Moment hierarchy for the spin-1/2 Heisenberg model on the square-kagome lattice with centred octagons, J = (1, 1, 1, 1)

Spins 1/2 sit on the infinite square-kagome lattice with centred octagons. Its 2D cell has seven sites (A, B1, B2, C1 to C4), and C2(0,1) is C2 shifted by (0,1) cells. Each cell's 20 bonds form four symmetry classes:
class 1, J₁ = 1: B1–C1, B1–C2, B1–C3, B1–C4, B2–C1, B2–C2(0,1), B2–C3(1,0), B2–C4(1,1) (making a connected net)
class 2, J₂ = 1: C1–C2(0,1), C1–C3, C2–C4, C3–C4(0,1) (making squares)
class 3, J₃ = 1: A–B1, A–B1(1,0), A–B2, A–B2(0,−1) (spokes, making a connected net)
class 4, J₄ = 1: A–C1, A–C2, A–C3(1,0), A–C4(1,0) (spokes, making four-arm stars)
H = Σ J Sᵢ·Sⱼ counts each bond once, with ħ = 1. Bound the ground-state energy per site, e.

Bounds and proved ranges are rounded outwards (lower ends down, upper ends up). Gaps and percentages come from the printed numbers.

Let c₁, c₂, c₃, c₄ be the means of ⟨S·S⟩ over each class. Then e = (8/7)c₁ + (4/7)c₂ + (4/7)c₃ + (4/7)c₄. Squares give a first bound. Their four-spin terms cancel by S×S = iS, and an unbonded pair is given its extreme S·S.
Let S be A's spin, and L₃ the sum over B1, B1(1,0), B2, B2(0,−1) and L₄ the sum over C1, C2, C3(1,0), C4(1,0). For U = −3.67 S − 0.5 L₃ − 0.4 L₄ + iS×(L₃ + 0.8 L₄) and V = 1.83 + S·(L₃ + 0.8 L₄),
  0 ≤ U†·U + V² = 13.450575 + 12.67 S·L₃ + 10.456 S·L₄ + L₃² + 1.6 L₃·L₄ + 0.64 L₄².
On average S·L₃ = 4c₃, S·L₄ = 4c₄, L₃² ≤ 6, L₃·L₄ ≤ 2 + 8c₁ and L₄² ≤ 6, so 12.8 c₁ + 50.68 c₃ + 41.824 c₄ ≥ −26.490575.
Let S be B1's spin, and L₁ the sum over C1, C2, C3, C4 and L₃ the sum over A, A(−1,0). For U = −2.85 S − 0.47 L₁ − 0.5 L₃ + iS×(0.93 L₁ + L₃) and V = 1.43 + S·(0.93 L₁ + L₃),
  0 ≤ U†·U + V² = 8.136775 + 8.9007 S·L₁ + 9.41 S·L₃ + 0.869575 L₁² + 1.865 L₁·L₃ + L₃².
On average S·L₁ = 4c₁, S·L₃ = 2c₃, L₁² ≤ 5 + 4c₂, L₁·L₃ ≤ 1 + 4c₄ and L₃² ≤ 2, so 35.6028 c₁ + 3.4783 c₂ + 18.82 c₃ + 7.46 c₄ ≥ −16.34965.
Let S be C1's spin, and L₁ the sum over B1, B2, L₂ the sum over C2(0,1), C3 and L₄ the spin of A. For U = −2.44 S − 0.48 L₁ − 0.42 L₂ − 0.5 L₄ + iS×(0.95 L₁ + 0.83 L₂ + L₄) and V = 1.22 + S·(0.95 L₁ + 0.83 L₂ + L₄),
  0 ≤ U†·U + V² = 5.9536 + 7.4819 S·L₁ + 6.7391 S·L₂ + 7.76 S·L₄ + 0.907275 L₁² + 1.58595 L₁·L₂ + 1.905 L₁·L₄ + 0.693075 L₂² + 1.665 L₂·L₄ + L₄².
On average S·L₁ = 2c₁, S·L₂ = 2c₂, S·L₄ = c₄, L₁² ≤ 2, L₁·L₂ ≤ 0.5 + 2c₁, L₁·L₄ = 2c₃, L₂² ≤ 2, L₂·L₄ ≤ 0.5 and L₄² = 0.75, so 18.1357 c₁ + 13.4782 c₂ + 3.81 c₃ + 7.76 c₄ ≥ −11.529775.
Multiplying by 0.004485, 0.01024 and 0.03975 and adding gives e ≥ −0.74454 + R, with the remainder R = −0.00002 c₁ + 0.00006 c₂ − 0.00004 c₃ − 0.00101 c₄ (rounded away from zero). Since c₁ ≤ 1/4, c₂ ≥ −3/4, c₃ ≤ 1/4 and c₄ ≤ 1/4, R ≥ −0.00032. So e ≥ −0.7449.

Any state bounds e from above. These repeat a unit along the given cell vectors, perhaps with commuting or disjoint gates on top, so that interval arithmetic can evaluate them on the infinite lattice.
optimized unit | repeated by | e ≤
14 unentangled spins | (1,1) (1,−1) | −0.3719
14 spins with 40 commuting gates exp(−iθSᶻSᶻ), one a bond, in local axes | (1,1) (1,−1) | −0.4995
one 16-site and one 12-site cluster | (2,−2) (1,1) | −0.4840
one 16-site and one 12-site cluster joined by five 4-site, one 3-site and one 2-site gate | (2,−2) (1,1) | −0.5175

The matrix ⟨P†Q⟩ over any list of operators is positive semidefinite in every state. A ground state averaged over symmetries keeps its energy, so entries can be equated under translations and 8 point operations, and many vanish or coincide by spin symmetries and time reversal. Optimizing over the remaining entries, or moments, is a semidefinite program, whose dual certificate is verified in interval arithmetic. Lists are centred on A, B1 and C1, with 1 included, and reach is the sum of an operator's sites' distances from the centre, in bonds. For example, with A, B1, C1 as sites 0 to 2, the matrix's real part, summed over components, includes
P \ Q | S₀ | S₁ | S₂ | iS₀×S₁ | iS₀×S₂
S₀ | 3/4 | c₃ | c₄ | −c₃ | −c₄
S₁ | c₃ | 3/4 | c₁ | c₃ | 0
S₂ | c₄ | c₁ | 3/4 | 0 | c₄
iS₀×S₁ | −c₃ | c₃ | 0 | 3/8 − (1/2)c₃ | (1/2)c₁
iS₀×S₂ | −c₄ | 0 | c₄ | (1/2)c₁ | 3/8 − (1/2)c₄

rung | operators added (how many at each centre) | moments | e ≥ | relative gap to −0.5175 | uncertified c₁, c₂, c₃, c₄ | seconds
1 | Sᵢ to reach 1 (9+7+6) | 14 | −1.1158 | 116% | −0.22, −0.62, −0.45, −0.45 | <0.1
2 | Sᵢ to reach 3 (45+37+37) | 85 | −1.1158 | 116% | −0.22, −0.62, −0.45, −0.45 | <0.1
3 | Sᵢ·Sⱼ on bonds to reach 3 (36+30+26) | 198 | −0.7731 | 49% | −0.11, −0.52, −0.36, −0.25 | 0.1
4 | Sᵢ×Sⱼ on bonds to reach 3 (36+30+26) | 418 | −0.6236 | 21% | −0.18, −0.33, −0.22, −0.18 | 0.3
5 | rank-2 SᵢSⱼ on bonds to reach 3 (36+30+26) | 418 | −0.6236 | 21% | −0.18, −0.33, −0.22, −0.18 | 0.3
6 | products of spins two steps apart to reach 2 (96+69+54) | 992 | −0.6099 | 18% | −0.18, −0.33, −0.22, −0.16 | 1
7 | three-spin products to reach 2 (112+60+40) | 1321 | −0.5972 | 15% | −0.16, −0.33, −0.23, −0.16 | 3
8 | Sᵢ·Sⱼ on bonds to reach 6 (104+86+85); Sᵢ×Sⱼ on bonds to reach 4 (44+44+38); rank-2 SᵢSⱼ on bonds to reach 4 (44+44+38); products of spins two steps apart to reach 3 (168+153+120); three-spin products to reach 3 (224+156+120) | 4396 | −0.5834 | 13% | −0.15, −0.33, −0.22, −0.17 | 41
Rank 2 is the symmetric traceless part of the tensor product, and pairs two steps apart get all three products. Three-spin products live on connected triples, as Sᵢ(Sⱼ·Sₖ) and Sᵢ·(Sⱼ×Sₖ). The levels of a two-arm star require 2c₂ ≥ −1, but rungs 1, 2 and 3 have −1.24, −1.24 and −1.04. Rung 4 has −0.66.

Starting from rung 7's −0.5972, each group of operators is either dropped or extended by one shell, and the extensions' gains were used to choose rung 8:
operators | e ≥ if dropped | next reach (how many) | moments | e ≥ if extended
Sᵢ | −0.6077 | 4 (69+67+63) | 2141 | −0.5966
Sᵢ·Sⱼ on bonds | −0.5979 | 4 (44+44+38) | 1468 | −0.5968
Sᵢ×Sⱼ on bonds | −0.6067 | 4 (44+44+38) | 1615 | −0.5962
rank-2 SᵢSⱼ on bonds | −0.5972 | 4 (44+44+38) | 1762 | −0.5972
products of spins two steps apart | −0.6048 | 3 (168+153+120) | 2246 | −0.5937
three-spin products | −0.6099 | 3 (224+156+120) | 2342 | −0.5891
Dropping three-spin products costs most, 0.0127 or 16% of that rung's gap. Of the extensions that were run, that of three-spin products gains most, 0.0081 or 10% of that rung's gap. Adding Sᵢ·Sⱼ on bonds gained 0.3427 at first, but only 0.0007 of that is lost by dropping them now.

Rung 8 raises the −0.7449 worked out above to −0.5834, with a separate certificate that isn't printed. So −0.5834 ≤ e ≤ −0.5175, which is 0.1456 to 0.2115 below the unentangled state's −0.3719. Diagonalizing 14 sites with periods (1,1) (1,−1) gives an uncertified −0.5771. Minimizing and maximizing a mean under rung 7 and e ≤ −0.5175 bounds it too.
symmetry-averaged mean | rung 8, uncertified | best trial state | proved range
c₁ | −0.153 | −0.111 | −0.302 to 0.018
c₂ | −0.327 | −0.320 | −0.498 to −0.015
c₃ | −0.222 | −0.203 | not run
c₄ | −0.165 | −0.160 | −0.365 to 0.104
S·S on A–C3 (2 steps) | 0.163 | not run | −0.073 to 0.247
S·S on A–A(1,0) (2 steps) | −0.012 | not run | ≥ −0.370
S·S on A–C3(0,−1) (3 steps) | −0.098 | not run | ≥ −0.448
S·S on A–B1(0,1) (3 steps) | −0.099 | not run | not run
S·S on A–A(1,1) (4 steps) | 0.203 | not run | not run

At other values of J₂, rung 7 and a state with commuting gates, its repeating unit and angles chosen afresh for each row, give these bounds, beside the rung's uncertified means:
J₂ | e ≥ | e ≤ | relative gap | c₁ | c₂ | c₃ | c₄ | S·S on A–C3
0.25 | −0.5115 | −0.4397 | 16% | −0.30 | 0.02 | −0.01 | −0.28 | 0.09
0.5 | −0.5237 | −0.4370 | 20% | −0.24 | −0.17 | −0.10 | −0.24 | 0.16
0.75 | −0.5550 | −0.4605 | 21% | −0.20 | −0.26 | −0.18 | −0.19 | 0.17
1.25 | −0.6477 | −0.5465 | 19% | −0.13 | −0.38 | −0.26 | −0.14 | 0.15
1.5 | −0.7048 | −0.5974 | 18% | −0.10 | −0.42 | −0.29 | −0.13 | 0.13
2 | −0.8301 | −0.7048 | 18% | −0.06 | −0.46 | −0.31 | −0.11 | 0.11